Frustrating spins 1 on an 8-site fragment of the face-centred cubic lattice

All 8 sites have spin s = 1. H = Σ J Sᵢ·Sⱼ over 12 bonds:
J = 4 on 3–6
J = 3 on 1–3, 2–6, 2–7, 3–4, 3–7, 5–6, 6–8
J = x on 1–4, 2–3, 5–8, 6–7
As x rises from 0, bound the first point x* at which the ground state's total spin changes.

Bounds are rounded outwards (lower ones down, upper ones up), and the intercepts and slopes of the states' lines are rounded up.

Write H = A + xB. For x ≤ 0, Lieb–Mattis applies to the sublattices {1,4,6,7} and {2,3,5,8}, of spins 4×1 = 4 and 4×1 = 4, so S = 0. Let E be the lowest energy with S = 0, and F that of the other 8 sectors. Certified diagonalization (<0.1 s) gives, at x = 0:
S | multiplets | energy ≥ | slope ⟨B⟩ ≤
0 | 91 | −31.964 | 3.868
1 | 232 | −31.525 | 3.841
2 | 280 | −30.550 | 3.780
3 | 238 | −28.724 | 3.660
The 5 sectors left out have energy ≥ −25.156.

Split B into solvable pieces:
  S₁·S₄ ≥ −1×(1 + 1) = −2; likewise S₅·S₈
  S₂·S₃ ≥ −1×(1 + 1) = −2; likewise S₆·S₇
So B ≥ −2×2 − 2×2 = −8. By Weyl, F ≥ −31.525 − 8x while E's state at x = 0 gives E ≤ −31.963 + 3.868x, so x* ≥ 0.438/11.868 ≥ 0.0369.

E and F are concave, so they lie above their chords and below their states' lines ⟨A⟩ + x⟨B⟩. The spin holds while one of E's lines is under F's chords, and has changed once one of F's lines is under E's chords.
x = 6: E ≥ −48.234 with line −0.707 − 7.921x, and F ≥ −44.157 (S = 1) with line −4.035 − 6.686x.
  −31.963 + 3.868x minus F's chord is −0.438 at 0 and 35.402 at 6, so x* ≥ 6×0.438/35.84 ≥ 0.073.
x = 3: E ≥ −27.17 with line −21.169 − 1.999x, and F ≥ −25.828 (S = 1) with line −19.827 − 1.999x.
  −31.963 + 3.868x minus F's chord is −0.438 at 0 and 5.469 at 3, so x* ≥ 3×0.438/5.907 ≥ 0.22.
x = 2: E ≥ −26.276 with line −25.51 − 0.382x, and F ≥ −25.337 (S = 1) with line −24.673 − 0.331x.
  −31.963 + 3.868x minus F's chord is −0.438 at 0 and 1.11 at 2, so x* ≥ 2×0.438/1.548 ≥ 0.56.
x = 1: E ≥ −28.134 with line −31.912 + 3.78x, and F ≥ −27.723 (S = 1) with line −31.474 + 3.753x.
  [0, 1] is safe: at worst, where two of E's lines meet at 0.051/0.088, −29.721 < −29.322.
  −31.912 + 3.78x minus F's chord is −0.409 at 1 and 0.985 at 2, so x* ≥ 1 + 1×0.409/1.394 ≥ 1.29.
x = 1.5: E ≥ −26.2644 with line −31.7964 + 3.6881x, and F ≥ −25.8897 (S = 1) with line −28.4713 + 1.7212x.
  [1, 1.5] is safe: at worst, at 1.5, −26.264 < −25.890.
  [1.5, 2] is safe: at worst, where two of E's lines meet at 6.2864/4.0701, −26.100 < −25.841.
  [2, 3] is safe: at worst, where two of E's lines meet at 4.341/1.617, −26.535 < −25.674.
  −21.169 − 1.999x minus F's chord is −1.338 at 3 and 10.994 at 6, so x* ≥ 3 + 3×1.338/12.332 ≥ 3.32.
x = 4: E ≥ −32.6458 with line −2.6341 − 7.5028x, and F ≥ −31.0859 (S = 1) with line −6.0743 − 6.2528x.
  [3, 4] is safe: at worst, where two of E's lines meet at 18.5349/5.5038, −27.900 < −27.762.
  [4, 6] is safe: at worst, at 4, −32.645 < −31.086.

So S = 0 for every x up to 6, and x* is larger, if it exists. Classical spins start to cant near 1.50. Further diagonalization finds a ground state with S = 0 at x = 9, 15 and 30.